Periodic minorants for the fluxonium potential 2φ² − 10 cos φ − cos 2φ

A Josephson junction shunted by an inductor, at zero flux, has H = 4n² + V in units of its charging energy, with V = 2φ² − 10 cos φ − cos 2φ. Here n = −i d/dφ, and φ runs over the whole line. Bound the two lowest levels, E₀ and E₁.

Bounds, including those on π² and E₁ − E₀, are rounded outwards (lower ones down, upper ones up). Gaps come from the printed numbers.

Replacing the cosines by −11 leaves an oscillator of frequency √32, so E₀ ≥ −8.18 and E₁ ≥ −2.52. To do better, take a whole number M, put z = cos(φ/M), and keep the first J of the positive terms in φ² = M²[2(1 − z) + (1/3)(1 − z)² + (4/45)(1 − z)³ + …], for |φ| ≤ πM. Neumann cuts at ±πM only lower the levels, so in each parity the lesser of the inner level and the least V outside is a lower bound. With M = 2, V > 67.4 outside, as π² > 9.8, and J = 1 gives V ≥ −8z⁴ − 12z² − 16z + 25 inside. The inner problem's lowest even and odd states ψ have the sign of a factor G, so μₜ = ∫zᵗGψ dφ are moments of a positive measure (Handy and Bessis). Write (H − E)Gh(z) = GR, with primes for d/dz. Then ∫GRψ dφ = 0 is their recursion.
For E₀, with G = 1 and μ₀ = 1:
  R = (z² − 1)h″ + zh′ + (−8z⁴ − 12z² − 16z + 25 − E)h
  −8μₜ₊₄ − 12μₜ₊₂ − 16μₜ₊₁ + [(t² + 25) − E]μₜ − t(t − 1)μₜ₋₂ = 0
  μ₄ = 3.125 − 0.125E − 2μ₁ − 1.5μ₂
  μ₅ = 3.25μ₁ − 0.125Eμ₁ − 2μ₂ − 1.5μ₃
  μ₆ = (−79 + 3E + 48μ₁ + 94μ₂ − 2Eμ₂ − 32μ₃)/16
At E = −5.5,
  h = z⁶ − 2z⁵ + 2z⁴ − 1.2z³ + 0.66z² − 0.25z + 0.057
  h′ = 6z⁵ − 10z⁴ + 8z³ − 3.6z² + 1.32z − 0.25
  h″ = 30z⁴ − 40z³ + 24z² − 7.2z + 1.32
  R = −8z¹⁰ + 16z⁹ − 28z⁸ + 17.6z⁷ + 69.22z⁶ − 126.6z⁵ + 73.824z⁴ − 14.96z³ + 2.086z² − 1.587z + 0.4185
R is positive for −1 < z < 1. As h > 0 too, the local energy E + R/h exceeds E, and E₀ > −5.5 (Barta).
For E₁, with G = sin(φ/4) and μ₀ = 1:
  R = (z² − 1)h″ + (2z + 1)h′ + (−8z⁴ − 12z² − 16z + 25.25 − E)h
  −8μₜ₊₄ − 12μₜ₊₂ − 16μₜ₊₁ + [0.25(4t² + 4t + 101) − E]μₜ + tμₜ₋₁ − t(t − 1)μₜ₋₂ = 0
  μ₄ = (101 − 4E − 64μ₁ − 48μ₂)/32
  μ₅ = (4 + 109μ₁ − 4Eμ₁ − 64μ₂ − 48μ₃)/32
  μ₆ = (−319 + 12E + 208μ₁ + 394μ₂ − 8Eμ₂ − 128μ₃)/64
At E = 5,
  h = z⁸ − z⁶ + z⁵ + 0.8z⁴ − 0.2z³ + 0.28z² + 0.02z + 0.0385
  h′ = 8z⁷ − 6z⁵ + 5z⁴ + 3.2z³ − 0.6z² + 0.56z + 0.02
  h″ = 56z⁶ − 30z⁴ + 20z³ + 9.6z² − 1.2z + 0.56
  R = −8z¹² − 4z¹⁰ − 24z⁹ + 97.85z⁸ + 13.6z⁷ − 146.09z⁶ + 33.69z⁵ + 66.732z⁴ − 27.97z³ − 3.632z² + 1.589z + 0.239625
R is positive for −1 < z < 1, with minimum 0.0056 at z ≈ 0.484. Also h > 0, so E₁ > 5.

The table has the best bounds found for other M and J too, each with an exactly checked h. Diagonalization guides the choice of M, E and the highest moment, and the times leave out the lower orders run first. The gap is from E₀'s lower bound to its best upper bound, which is given below, relative to E₁ − E₀ ≈ 10.6.

M | J | highest moment in either parity | E₀ ≥ | E₁ ≥ | gap | seconds
2 | 1 | 16 | −5.371 | 5.11 | 0.0018 | 0.3
2 | 2 | 20 | −5.3529 | 5.214 | 1.2×10⁻⁴ | 0.4
3 | 1 | 24 | −5.3600 | 5.174 | 7.9×10⁻⁴ | 0.6
3 | 3 | 32 | −5.351668 | 5.22499 | 1.3×10⁻⁶ | 1
4 | 4 | 40 | −5.35165553 | 5.2251599 | 8.7×10⁻⁸ | 2
5 | 8 | 40 | −5.351654698 | 5.2251604 | 8.1×10⁻⁹ | 4

For M = 3 and J = 3 the potential is −32z⁶ + 48z⁴ − 41.6z³ − 7.2z² − 22.8z + 44.6. Moments up to z⁸, z¹², z¹⁶, z²⁰, z²⁴ and z³² give E₀ ≥ −7.6, −5.54, −5.3603, −5.35197, −5.351676 and −5.351668.

From above, a Gaussian of variance v, and φ times it, have the energies
  1/v + 2v − 10 exp(−0.5v) − exp(−2v)
  3/v + 6v − 10(1 − v) exp(−0.5v) − (1 − 4v) exp(−2v)

oscillator states of each parity | v | E₀ ≤ | E₁ ≤
1 | 0.4 | −5.336 | 5.258
4 | 0.4 | −5.351631 | 5.22534
12 | 0.4 | −5.351654612 | 5.2251618
45 | 0.3 | −5.351654612 | 5.2251618

So the best bounds put the transition energy E₁ − E₀ in [10.57681501, 10.57681650].